Ground-state bootstrap of a soft mode with three components

On the whole of ℝ³, with ħ = 1, H = ½(p_x² + p_y² + p_z²) + V and
  V = 3(x² + y² + z²) − (x² + y² + z²)² + 0.25(x² + y² + z²)³ + xyz.
Bound the ground energy E₀ on both sides.

Bounds, including derived ones, are rounded outwards (lower ones down, upper ones up). Widths and growth factors come from the printed numbers, and keep two significant digits.

Expanded, V = 0.25x⁶ + 0.75x⁴y² + 0.75x⁴z² + 0.75x²y⁴ + 1.5x²y²z² + 0.75x²z⁴ + 0.25y⁶ + 0.75y⁴z² + 0.75y²z⁴ + 0.25z⁶ − x⁴ − 2x²y² − 2x²z² − y⁴ − 2y²z² − z⁴ + xyz + 3x² + 3y² + 3z². The ground state is invariant under (y, z) → (−y, −z), (x, z) → (−x, −z), (y, z) → (z, y) and (x, y) → (y, x). The partial derivatives of V are
  V_x = 1.5x⁵ + 3x³y² + 3x³z² + 1.5xy⁴ + 3xy²z² + 1.5xz⁴ − 4x³ − 4xy² − 4xz² + yz + 6x
  V_y = 1.5x⁴y + 3x²y³ + 3x²yz² + 1.5y⁵ + 3y³z² + 1.5yz⁴ − 4x²y − 4y³ − 4yz² + xz + 6y
  V_z = 1.5x⁴z + 3x²y²z + 3x²z³ + 1.5y⁴z + 3y²z³ + 1.5z⁵ − 4x²z − 4y²z − 4z³ + xy + 6z
Stationarity, ⟨[H, O]⟩ = 0, gives
  O = xp_x: ⟨p_x²⟩ = 1.5⟨x⁶⟩ + 3⟨x⁴y²⟩ + 3⟨x⁴z²⟩ + 1.5⟨x²y⁴⟩ + 3⟨x²y²z²⟩ + 1.5⟨x²z⁴⟩ − 4⟨x⁴⟩ − 4⟨x²y²⟩ − 4⟨x²z²⟩ + ⟨xyz⟩ + 6⟨x²⟩
So E₀ = ⟨ε⟩, with ε = x⁶ + 3x⁴y² + 3x⁴z² + 3x²y⁴ + 6x²y²z² + 3x²z⁴ + y⁶ + 3y⁴z² + 3y²z⁴ + z⁶ − 3x⁴ − 6x²y² − 6x²z² − 3y⁴ − 6y²z² − 3z⁴ + 2.5xyz + 6x² + 6y² + 6z².

Every state has ⟨O†O⟩ ≥ 0, and the ground state also has ⟨O†[H, O]⟩ ≥ 0, as O cannot lower its energy. For O = ∂_x + W, with a polynomial W, these are ⟨P⟩ ≥ 0 and ⟨N⟩ ≥ 0, where
  P = xV_x + W² − W_x, N = ½V_xx − 2WV_x + 0.5|∇W|², and likewise in the other variables.

From below:
  O = ∂_x + 2.1x + 0.2yz − 0.2x³ − 0.2xy² − 0.2xz²: P₁ = 1.54x⁶ + 3.08x⁴y² + 3.08x⁴z² + 1.54x²y⁴ + 3.08x²y²z² + 1.54x²z⁴ − 0.08x³yz − 0.08xy³z − 0.08xyz³ − 4.84x⁴ − 4.84x²y² − 4.84x²z² + 0.04y²z² + 1.84xyz + 11.01x² + 0.2y² + 0.2z² − 2.1
  O = ∂_y + 2.1y + 0.2xz − 0.2x²y − 0.2y³ − 0.2yz²: P₂ = 1.54x⁴y² + 3.08x²y⁴ + 3.08x²y²z² + 1.54y⁶ + 3.08y⁴z² + 1.54y²z⁴ − 0.08x³yz − 0.08xy³z − 0.08xyz³ − 4.84x²y² + 0.04x²z² − 4.84y⁴ − 4.84y²z² + 1.84xyz + 0.2x² + 11.01y² + 0.2z² − 2.1
  O = ∂_z + 2.1z + 0.2xy − 0.2x²z − 0.2y²z − 0.2z³: P₃ = 1.54x⁴z² + 3.08x²y²z² + 3.08x²z⁴ + 1.54y⁴z² + 3.08y²z⁴ + 1.54z⁶ − 0.08x³yz − 0.08xy³z − 0.08xyz³ + 0.04x²y² − 4.84x²z² − 4.84y²z² − 4.84z⁴ + 1.84xyz + 0.2x² + 0.2y² + 11.01z² − 2.1
  ε − 0.49P₁ − 0.49P₂ − 0.49P₃ = 0.2454x⁶ + 0.7362x⁴y² + 0.7362x⁴z² + 0.7362x²y⁴ + 1.4724x²y²z² + 0.7362x²z⁴ + 0.2454y⁶ + 0.7362y⁴z² + 0.7362y²z⁴ + 0.2454z⁶ + 0.1176x³yz + 0.1176xy³z + 0.1176xyz³ − 0.6284x⁴ − 1.2764x²y² − 1.2764x²z² − 0.6284y⁴ − 1.2764y²z² − 0.6284z⁴ − 0.2048xyz + 0.4091x² + 0.4091y² + 0.4091z² + 3.087
This equals 3.06 + Σ vᵀGv, where the positive pivots of G's Gaussian elimination show that it is a sum of squares:
  v = (z², y², 1), G = [0.0416, 0.0248, −0.02895; 0.0248, 0.0176, −0.01845; −0.02895, −0.01845, 0.027], pivots ≈ 0.042, 0.0028, 0.0063
  v = (xz², xy², x³, x), G = [0.2242, 0.2532, 0.2241, −0.2978; 0.2532, 0.3042, 0.2646, −0.3462; 0.2241, 0.2646, 0.2454, −0.3142; −0.2978, −0.3462, −0.3142, 0.4091], pivots ≈ 0.22, 0.018, 0.014, 6.9×10⁻⁴
  v = (yz², y³, x²y, xz, y), G = [0.1822, 0.2006, 0.178, 0.0588, −0.274; 0.2006, 0.2454, 0.216, 0.0588, −0.323; 0.178, 0.216, 0.207, 0.0588, −0.292; 0.0588, 0.0588, 0.0588, 0.0452, −0.1024; −0.274, −0.323, −0.292, −0.1024, 0.446], pivots ≈ 0.18, 0.025, 0.017, 0.022, 3.4×10⁻⁴
  v = (z³, y²z, x²z, z), G = [0.2454, 0.277, 0.256, −0.335; 0.277, 0.335, 0.305, −0.389; 0.256, 0.305, 0.288, −0.363; −0.335, −0.389, −0.363, 0.467], pivots ≈ 0.25, 0.022, 0.0094, 9.2×10⁻⁴
Hence E₀ ≥ 3.06.

From above:
  O = ∂_x + 2.5x: N₄ = −7.5x⁶ − 15x⁴y² − 15x⁴z² − 7.5x²y⁴ − 15x²y²z² − 7.5x²z⁴ + 23.75x⁴ + 24.5x²y² + 24.5x²z² + 0.75y⁴ + 1.5y²z² + 0.75z⁴ − 5xyz − 36x² − 2y² − 2z² + 6.125
  O = ∂_y + 2.5y: N₅ = −7.5x⁴y² − 15x²y⁴ − 15x²y²z² − 7.5y⁶ − 15y⁴z² − 7.5y²z⁴ + 0.75x⁴ + 24.5x²y² + 1.5x²z² + 23.75y⁴ + 24.5y²z² + 0.75z⁴ − 5xyz − 2x² − 36y² − 2z² + 6.125
  O = ∂_z + 2.5z: N₆ = −7.5x⁴z² − 15x²y²z² − 15x²z⁴ − 7.5y⁴z² − 15y²z⁴ − 7.5z⁶ + 0.75x⁴ + 1.5x²y² + 24.5x²z² + 0.75y⁴ + 24.5y²z² + 23.75z⁴ − 5xyz − 2x² − 2y² − 36z² + 6.125
  −ε − 0.22N₄ − 0.22N₅ − 0.22N₆ = 0.65x⁶ + 1.95x⁴y² + 1.95x⁴z² + 1.95x²y⁴ + 3.9x²y²z² + 1.95x²z⁴ + 0.65y⁶ + 1.95y⁴z² + 1.95y²z⁴ + 0.65z⁶ − 2.555x⁴ − 5.11x²y² − 5.11x²z² − 2.555y⁴ − 5.11y²z² − 2.555z⁴ + 0.8xyz + 2.8x² + 2.8y² + 2.8z² − 4.0425
This equals −4.0425 + Σ vᵀGv:
  v = (xz², xy², x³, yz, x), G = [0.708, 0.482, 0.581, 0, −1.145; 0.482, 0.708, 0.581, 0, −1.145; 0.581, 0.581, 0.65, 0, −1.2775; 0, 0, 0, 0.57, 0.4; −1.145, −1.145, −1.2775, 0.4, 2.8], pivots ≈ 0.71, 0.38, 0.083, 0.57, 0.0084
  v = (yz², y³, x²y, y), G = [0.79, 0.58, 0.734, −1.42; 0.58, 0.65, 0.621, −1.2775; 0.734, 0.621, 0.788, −1.41; −1.42, −1.2775, −1.41, 2.8], pivots ≈ 0.79, 0.22, 0.076, 0.0010
  v = (z³, y²z, x²z, z), G = [0.65, 0.58, 0.621, −1.2775; 0.58, 0.79, 0.734, −1.42; 0.621, 0.734, 0.788, −1.41; −1.2775, −1.42, −1.41, 2.8], pivots ≈ 0.65, 0.27, 0.076, 0.0010
Hence E₀ ≤ 4.0425.

Give weight 1 to x, y and z and weight 3 to each momentum. Both conditions, for all O up to a total weight, and stationarity, for products of two such O, form a semidefinite program in the moments. Its least and greatest ⟨H⟩ bound E₀, and its duals are checked exactly. The width between the bounds is relative to the zero-point energy, E₀ − min V ≈ 3.21.

constraints | free moments | lower | upper | width | seconds
⟨V⟩ with position moments only | 8 | −0.0001 | none | — | 0.02
weight 3, without ⟨O†[H, O]⟩ ≥ 0 | 8 | 3.09 | none | — | 0.04
weight 3 (23 operators) | 11 | 3.09 | 3.86 | 0.24 | 0.06
weight 4 (47 operators) | 22 | 3.189 | 3.33 | 0.044 | 0.1
weight 5 (86 operators) | 38 | 3.21344 | 3.2208 | 0.0023 | 0.3
weight 6 (150 operators) | 59 | 3.213992 | 3.21421 | 6.8×10⁻⁵ | 0.9
weight 7 (249 operators) | 92 | 3.21402188 | 3.2140266 | 1.5×10⁻⁶ | 4
weight 8 (393 operators) | 137 | 3.21402195 | 3.21402197 | 6.2×10⁻⁹ | 25

Trial states give E₀ ≤ 3.2185 (Hartree product) and E₀ ≤ 3.21402196 (24 oscillator states a variable). The bootstrap's upper bound passes the first at weight 6.

With constraints left out at weight 5, each bound's distance from the opposite end of the best interval, [3.21402195, 3.21402196], grows by the factor in brackets:

restriction | lower | upper
momenta appear in no product | 3.2097 (×7.4) | 3.70 (×72)
no O above weight 3 mixes variables | 3.151 (×110) | 3.54 (×48)
⟨O†O⟩ only without momenta | 2.89 (×560) | 3.57 (×53)
⟨O†[H, O]⟩ ≥ 0 only to weight 4, stationarity kept | 3.2111 (×5.0) | 3.253 (×5.8)
⟨O†O⟩ only to weight 4 | 3.189 (×43) | 3.32 (×16)

The same constraints bound other means. The further columns are uncertified.

mean of | certified at weight 5 | a loose optimum at weight 3, without ⟨O†[H, O]⟩ ≥ 0 | Hartree product state
x² | [0.2456, 0.2472] | 0.2753 | 0.24
x²y² | [0.0591, 0.0604] | 0.076 | 0.060
x⁴ | [0.1772, 0.1801] | 0.2271 | 0.18
p_x² | [1.0176, 1.0211] | 0.91 | 1.02

The loose optimum has ⟨x⁴⟩/⟨x²⟩² = 3.00, while the true ratio is in [2.899, 2.986]. The variance of x is at least 0.245, so the dipole sum rule makes its polarizability at least 4 × 0.245² ≥ 0.240. The harmonic approximation min V + ½Σω, with min V ≈ 0 and ω ≈ 2.45, 2.45, 2.45, gives 3.675, which is provably too high.